Staging in an intercalation compound, with V₁, V₂, V₃, V₄, W and μ

Each gallery of an infinite layered host is empty or full, n = 0 or 1. The energy is the sum over i of w = V₁nᵢ₋₁nᵢ + V₂nᵢ₋₂nᵢ + V₃nᵢ₋₃nᵢ + V₄nᵢ₋₄nᵢ + Wnᵢ₋₂nᵢ₋₁nᵢ − μnᵢ. Bound the least energy per gallery, E₀, over all sequences, for (V₁, V₂, V₃, V₄, W, μ) = (−5, 4, 3, 3, −4, 4), (4, 4, 3, 1, 1, 11) and (−1, 2, 4, 1, 4, 15).

A sequence is a walk v → v′ on 16 states, the last four symbols, and w(x) is the cost of appending x. For any function u, u(v′) − u(v) telescopes, so E₀ ≥ min [w + u(v′) − u(v)] over all steps. Any cycle's mean cost is an upper bound, and the best u reaches the minimum mean cycle.

For (−5, 4, 3, 3, −4, 4), no step is cheaper than appending 1 to 0001, so E₀ ≥ −5 − 4 = −9.

v | w(0) | w(1)
0000 | 0 | −4
0001 | 0 | −9
0010 | 0 | 0
0011 | 0 | −9
0100 | 0 | −1
0101 | 0 | −6
0110 | 0 | 3
0111 | 0 | −6
1000 | 0 | −1
1001 | 0 | −6
1010 | 0 | 3
1011 | 0 | −6
1100 | 0 | 2
1101 | 0 | −3
1110 | 0 | 6
1111 | 0 | −3

Write the state as abde. A linear program finds the best polynomial u of each degree.
Karp's algorithm finds the cycle (0001111), which gives E₀ ≤ −25/7. Gaps are relative to the full range of the energy per gallery, from the minimum to the maximum mean cycle, 71/14.
Degree 1, 4 coefficients: u = (3a + 9b + 9d)/2 gives E₀ ≥ −9/2, a gap of 18%.
Degree 2, 10 coefficients: u = (21a + 29b + 16d + 3e − 4ab + 9bd + 22de)/7 gives E₀ ≥ −25/7. Then no excess Δ = w + u(v′) − u(v) + 25/7 is negative:

v | u | Δ(0) | Δ(1)
0000 | 0 | 25/7 | 0
0001 | 3/7 | 38/7 | 0
0010 | 16/7 | 38/7 | 41/7
0011 | 41/7 | 38/7 | 0
0100 | 29/7 | 17/7 | 13/7
0101 | 32/7 | 30/7 | 13/7
0110 | 54/7 | 17/7 | 41/7
0111 | 79/7 | 17/7 | 0
1000 | 3 | 4/7 | 0
1001 | 24/7 | 17/7 | 0
1010 | 37/7 | 17/7 | 41/7
1011 | 62/7 | 17/7 | 0
1100 | 46/7 | 0 | 17/7
1101 | 7 | 13/7 | 17/7
1110 | 71/7 | 0 | 45/7
1111 | 96/7 | 0 | 4/7

Δ vanishes along 1111 → 1110 → 1100 → 1000 → 0001 → 0011 → 0111 → 1111, which repeats (0001111), with spacings 4, 1, 1 and 1, so E₀ = (3V₁ + 2V₂ + V₃ + V₄ + 2W − 4μ)/7 = −25/7. No other cycle ties. A cheapest fault, …(0001111) 1 (0001111)…, pays 4/7 on 1111 → 1111. Now vary μ alone. As E₀ is concave, certificates at the crossings and limits (not shown) prove the whole table.

a ground state | E₀ | range
(0) | 0 | μ ≤ −10/3
(0000111) | (−10 − 3μ)/7 | −10/3 ≤ μ ≤ −1
(00001111) | (−3 − μ)/2 | −1 ≤ μ ≤ 3
(0001111) | (−9 − 4μ)/7 | 3 ≤ μ ≤ 16/3
(1) | 1 − μ | μ ≥ 16/3

For (4, 4, 3, 1, 1, 11), no step is cheaper than appending 1 to 0000, so E₀ ≥ −11.

v | w(0) | w(1)
0000 | 0 | −11
0001 | 0 | −7
0010 | 0 | −7
0011 | 0 | −2
0100 | 0 | −8
0101 | 0 | −4
0110 | 0 | −4
0111 | 0 | 1
1000 | 0 | −10
1001 | 0 | −6
1010 | 0 | −6
1011 | 0 | −1
1100 | 0 | −7
1101 | 0 | −3
1110 | 0 | −3
1111 | 0 | 2

Karp's algorithm finds the cycle (00011), which gives E₀ ≤ −17/5. Gaps are relative to the full range, 27/5.
Degree 1, 4 coefficients: u = (3d + 11e)/2 gives E₀ ≥ −11/2, a gap of 39%.
Degree 2, 10 coefficients: u = (23a + 77b + 101d + 155e − 9ab − 14ad − 9ae − 19bd − 59be − 29de)/20 gives E₀ ≥ −17/5. Then no excess Δ = w + u(v′) − u(v) + 17/5 is negative:

v | u | Δ(0) | Δ(1)
0000 | 0 | 17/5 | 3/20
0001 | 31/4 | 7/10 | 0
0010 | 101/20 | 11/5 | 0
0011 | 227/20 | 0 | 27/20
0100 | 77/20 | 7/10 | 0
0101 | 173/20 | 1/4 | 21/10
0110 | 159/20 | 0 | 7/20
0111 | 113/10 | 1/20 | 79/20
1000 | 23/20 | 9/4 | 0
1001 | 169/20 | 0 | 3/10
1010 | 11/2 | 7/4 | 11/20
1011 | 227/20 | 0 | 47/20
1100 | 91/20 | 0 | 3/10
1101 | 89/10 | 0 | 57/20
1110 | 159/20 | 0 | 27/20
1111 | 217/20 | 1/2 | 27/5

Δ vanishes along 0011 → 0110 → 1100 → 1000 → 0001 → 0011, which repeats (00011), with spacings 4 and 1, so E₀ = (V₁ + V₄ − 2μ)/5 = −17/5. No other cycle ties. A cheapest fault, …(00011) 0011 (00011)…, pays 3/10 on 1100 → 1001 and 3/10 on 1001 → 0011, or 3/5 in all. Now vary μ alone.

a ground state | E₀ | range
(0) | 0 | μ ≤ 0
(00001) | −μ/5 | 0 ≤ μ ≤ 5
(00011) | (5 − 2μ)/5 | 5 ≤ μ ≤ 25/2
(0011) | (9 − 2μ)/4 | 25/2 ≤ μ ≤ 27/2
(00111) | (18 − 3μ)/5 | 27/2 ≤ μ ≤ 58/3
(0111) | (26 − 3μ)/4 | 58/3 ≤ μ ≤ 22
(01111) | (38 − 4μ)/5 | 22 ≤ μ ≤ 27
(1) | 13 − μ | μ ≥ 27

For (−1, 2, 4, 1, 4, 15), no step is cheaper than appending 1 to 0001, so E₀ ≥ −1 − 15 = −16.

v | w(0) | w(1)
0000 | 0 | −15
0001 | 0 | −16
0010 | 0 | −13
0011 | 0 | −10
0100 | 0 | −11
0101 | 0 | −12
0110 | 0 | −9
0111 | 0 | −6
1000 | 0 | −14
1001 | 0 | −15
1010 | 0 | −12
1011 | 0 | −9
1100 | 0 | −10
1101 | 0 | −11
1110 | 0 | −8
1111 | 0 | −5

Karp's algorithm finds the cycle (0111), which gives E₀ ≤ −7. Gaps are relative to the full range, 7.
Degree 1, 4 coefficients: u = a + 5b + 8d + 8e gives E₀ ≥ −8, a gap of 14%.
Degree 2, 10 coefficients: u = (20a + 61b + 77d + 88e − 4ab − 8ad − 8ae − 17bd − 21be − 2de)/8 gives E₀ ≥ −57/8, a gap of 1.8%.
Degree 3, 14 coefficients: u = 3a + 8b + 10d + 11e − ab − ad − ae − 2bd − 2be − bde gives E₀ ≥ −7. Then no excess Δ = w + u(v′) − u(v) + 7 is negative:

v | u | Δ(0) | Δ(1)
0000 | 0 | 7 | 3
0001 | 11 | 6 | 1
0010 | 10 | 5 | 1
0011 | 21 | 2 | 0
0100 | 8 | 2 | 1
0101 | 17 | 2 | 0
0110 | 16 | 1 | 0
0111 | 24 | 0 | 1
1000 | 3 | 4 | 1
1001 | 13 | 4 | 0
1010 | 12 | 3 | 0
1011 | 22 | 1 | 0
1100 | 10 | 0 | 0
1101 | 18 | 1 | 0
1110 | 17 | 0 | 0
1111 | 24 | 0 | 2

Δ vanishes along 0111 → 1110 → 1101 → 1011 → 0111, which repeats (0111), with spacings 2, 1 and 1, so E₀ = (2V₁ + 2V₂ + 2V₃ + 3V₄ + W − 3μ)/4 = −7. Other cycles, such as (00111), have no excess either. In all, 8 steps on 7 states lie on such cycles. The largest eigenvalue of their adjacency matrix is the root 1.1673 of x⁵ − x − 1, whose logarithm, 0.155, is the residual entropy per gallery. Now vary μ alone.

a ground state | E₀ | range
(0) | 0 | μ ≤ −1/2
(000011) | (−1 − 2μ)/6 | −1/2 ≤ μ ≤ 5/2
(00011) | −2μ/5 | 5/2 ≤ μ ≤ 25/3
(000111) | (5 − 3μ)/6 | 25/3 ≤ μ ≤ 35/3
(00111) | (10 − 3μ)/5 | 35/3 ≤ μ ≤ 15
(0111) | (17 − 3μ)/4 | 15 ≤ μ ≤ 19
(01111) | (26 − 4μ)/5 | 19 ≤ μ ≤ 24
(1) | 10 − μ | μ ≥ 24